A wire network of nine cells at flux 1/6 per square

· 1 2 3 4
· 5 6 6 ·
7 7 8 9 ·

Equal digits mark the unit squares of one cell, and thin wires follow the cells' outlines. With f = 1/6 flux quanta per square, bound the lowest eigenvalue λ of (−i d/ds − a)², where a is the vector potential along a wire and junctions are Kirchhoff. In a superconductor, λ sets the Little–Parks shift of Tc.

Bounds are rounded outwards (lower ones down, upper ones up). Percentages come from the printed bounds.

From the picture's lower left corner, the junctions are at A(2, 3), B(3, 3), C(4, 3), D(1, 2), E(2, 2), F(3, 2), G(4, 2), H(1, 1), I(2, 1), J(3, 1), K(4, 1), L(2, 0), M(3, 0). A ring of length P whose flux is δ from an integer costs at least (2πδ/P)². Share out each wire's kinetic energy among rings:

cells enclosed | wires | P | flux | level | share | share×level ≥
1 | AD AE DE | 4 | 1/6 | π²/144 | 1/4 | 0.0171
4 | CG CG′ | 4 | 1/6 | π²/144 | 1/2 | 0.0342
7 | HI HL IL | 6 | 1/3 | π²/81 | 1/6 | 0.0203
9 | JK JM KM | 4 | 1/6 | π²/144 | 1/3 | 0.0228
1, 2 | AB AD BF DE EF | 6 | 1/3 | π²/81 | 1/12 | 0.0101
1, 5 | AD AE DH EI HI | 6 | 1/3 | π²/81 | 1/4 | 0.0304
2, 6 | AB AE BF EI FG GK IJ JK | 8 | 1/2 | π²/64 | 1/12 | 0.0128
3, 4 | BC BF CG′ FG | 6 | 1/3 | π²/81 | 1/4 | 0.0304
3, 6 | BC BF CG EF EI GK IJ JK | 8 | 1/2 | π²/64 | 1/6 | 0.0257
5, 6 | DE DH EF FG GK HI IJ JK | 8 | 1/2 | π²/64 | 1/12 | 0.0128
5, 7 | DE DH EI HL IL | 8 | 1/2 | π²/64 | 1/6 | 0.0257
6, 8 | EF EI FG GK IL JK JM LM | 8 | 1/2 | π²/64 | 1/12 | 0.0128
6, 9 | EF EI FG GK IJ JM KM | 8 | 1/2 | π²/64 | 1/6 | 0.0257
7, 8 | HI HL IJ JM LM | 8 | 1/2 | π²/64 | 1/4 | 0.0385
8, 9 | IJ IL JK KM LM | 6 | 1/3 | π²/81 | 1/4 | 0.0304
1, 2, 3 | AB AD BC CG DE EF FG | 8 | 1/2 | π²/64 | 1/6 | 0.0257
1, 2, 5 | AB AD BF DH EF EI HI | 8 | 1/2 | π²/64 | 1/12 | 0.0128
2, 3, 4 | AB AE BC CG′ EF FG | 8 | 1/2 | π²/64 | 1/6 | 0.0257
2, 3, 5, 6, 7, 8, 9 | AB AE BC CG DE DH GK HL KM LM | 14 | 3/2 | π²/196 | 1/6 | 0.0083
1, 2, 3, 4, 5, 6, 8, 9 | AB AD BC CG′ DH GK HI IL KM LM | 14 | 3/2 | π²/196 | 1/12 | 0.0041

No wire's shares may exceed 1 in all, and each wire collects share×level from every ring through it. The phase θ is for later.

wire | cells beside it | ℓ | θ = 2πf∫x dy | share used | cost per probability
AB | 2 | 1 | 0 | 5/6 | 0.0101 + 0.0128 + 0.0257 + 0.0128 + 0.0257 + 0.0083 + 0.0041 = 0.0995
AD | 1 | 2 | −π/3 | 11/12 | 0.0171 + 0.0101 + 0.0304 + 0.0257 + 0.0128 + 0.0041 = 0.1002
AE | 1, 2 | 1 | −2π/3 | 11/12 | 0.0171 + 0.0304 + 0.0128 + 0.0257 + 0.0083 = 0.0943
BC | 3 | 1 | 0 | 1 | 0.0304 + 0.0257 + 0.0257 + 0.0257 + 0.0083 + 0.0041 = 0.1199
BF | 2, 3 | 1 | −π | 2/3 | 0.0101 + 0.0128 + 0.0304 + 0.0257 + 0.0128 = 0.0918
CG | 3, 4 | 1 | −4π/3 | 1 | 0.0342 + 0.0257 + 0.0257 + 0.0083 = 0.0939
CG′ | 4 | 3 | −5π/3 | 1 | 0.0342 + 0.0304 + 0.0257 + 0.0041 = 0.0944
DE | 1, 5 | 1 | 0 | 11/12 | 0.0171 + 0.0101 + 0.0128 + 0.0257 + 0.0257 + 0.0083 = 0.0997
DH | 5 | 1 | −π/3 | 5/6 | 0.0304 + 0.0128 + 0.0257 + 0.0128 + 0.0083 + 0.0041 = 0.0941
EF | 2, 6 | 1 | 0 | 1 | 0.0101 + 0.0257 + 0.0128 + 0.0128 + 0.0257 + 0.0257 + 0.0128 + 0.0257 = 0.1513
EI | 5, 6 | 1 | −2π/3 | 1 | 0.0304 + 0.0128 + 0.0257 + 0.0257 + 0.0128 + 0.0257 + 0.0128 = 0.1459
FG | 3, 6 | 1 | 0 | 1 | 0.0128 + 0.0304 + 0.0128 + 0.0128 + 0.0257 + 0.0257 + 0.0257 = 0.1459
GK | 6 | 1 | −4π/3 | 5/6 | 0.0128 + 0.0257 + 0.0128 + 0.0128 + 0.0257 + 0.0083 + 0.0041 = 0.1022
HI | 5, 7 | 1 | 0 | 11/12 | 0.0203 + 0.0304 + 0.0128 + 0.0385 + 0.0128 + 0.0041 = 0.1189
HL | 7 | 4 | 0 | 3/4 | 0.0203 + 0.0257 + 0.0385 + 0.0083 = 0.0928
IJ | 6, 8 | 1 | 0 | 1 | 0.0128 + 0.0257 + 0.0128 + 0.0257 + 0.0385 + 0.0304 = 0.1459
IL | 7, 8 | 1 | −2π/3 | 3/4 | 0.0203 + 0.0257 + 0.0128 + 0.0304 + 0.0041 = 0.0933
JK | 6, 9 | 1 | 0 | 1 | 0.0228 + 0.0128 + 0.0257 + 0.0128 + 0.0128 + 0.0304 = 0.1173
JM | 8, 9 | 1 | −π | 5/6 | 0.0228 + 0.0128 + 0.0257 + 0.0385 = 0.0998
KM | 9 | 2 | −4π/3 | 1 | 0.0228 + 0.0257 + 0.0304 + 0.0083 + 0.0041 = 0.0913
LM | 8 | 1 | 0 | 5/6 | 0.0128 + 0.0385 + 0.0304 + 0.0083 + 0.0041 = 0.0941

The cheapest wire bounds the whole, so λ ≥ 0.0913, set by KM. From above, London's trial state has constant modulus. If its phase winds (0, 0, 0, 0, 0, 1, 0, 0, 0) times around the cells, its loop currents 2πj obey Kirchhoff's equations, with lengths as resistances and winding − flux as the source:

4j₁ − j₂ − j₅ = −1/6
−j₁ + 4j₂ − j₃ − j₆ = −1/6
−j₂ + 4j₃ − j₄ − j₆ = −1/6
−j₃ + 4j₄ = −1/6
−j₁ + 4j₅ − j₆ − j₇ = −1/6
−j₂ − j₃ − j₅ + 6j₆ − j₈ − j₉ = 1 − 1/3
−j₅ + 6j₇ − j₈ = −1/3
−j₆ − j₇ + 4j₈ − j₉ = −1/6
−j₆ − j₈ + 4j₉ = −1/6

Thus j ≈ (−0.070788, −0.055457, −0.052245, −0.054728, −0.061028, 0.067872, −0.074528, −0.052806, −0.037900), and Σj×(right side) ≈ 0.1342. Times 4π², over the total length 28, this gives λ ≤ 0.1893. The windings (0, 0, 0, 0, 0, 1, 1, 0, 0) give the next-lowest value, 0.2415.

Solving on each wire gives an exact count. The levels below k² number Σ⌊kℓ/π⌋ plus the negative pivots of the Hermitian matrix with diagonal Σ cot kℓ and off-diagonals −Σexp(iθ)/sin kℓ.

Here every kℓ is below π, so only the pivots count.

k | pivots, A to M | count
0.4179 | 5.41, 5.63, 3.75, 4.99, 5.88, 3.99, 2.57, 2.62, 4.44, 5.39, 2.04, 3.08, 0.0010 | 0
0.418 | 5.41, 5.63, 3.75, 4.98, 5.88, 3.99, 2.57, 2.62, 4.44, 5.39, 2.04, 3.08, −0.0035 | 1

The count gives 0.174640 ≤ λ ≤ 0.174724. The rings reach 52% of that upper bound, and London's exceeds it by 8.3%.

The three methods at this and other fields:

flux f | rings' bound, best shares | λ | London's bound | windings
1/16 | 0.0242 | 0.0460 to 0.0461 | 0.0468 | (0, 0, 0, 0, 0, 0, 0, 0, 0)
1/8 | 0.0700 | 0.139 to 0.140 | 0.164 | (0, 0, 0, 0, 0, 1, 0, 0, 0)
1/6 | 0.0959 | 0.174640 to 0.174724 | 0.190 | (0, 0, 0, 0, 0, 1, 0, 0, 0)
3/16 | 0.0969 | 0.197 to 0.198 | 0.218 | (0, 0, 0, 0, 0, 1, 0, 0, 0)
1/4 | 0.132 | 0.244 to 0.245 | 0.275 | (0, 0, 0, 0, 0, 1, 1, 0, 0)
3/8 | 0.0986 | 0.247 to 0.248 | 0.450 | (1, 0, 1, 0, 0, 1, 1, 0, 0)
1/2 | 0.139 | 0.228 to 0.229 | 0.465 | (0, 1, 0, 1, 1, 1, 1, 0, 1)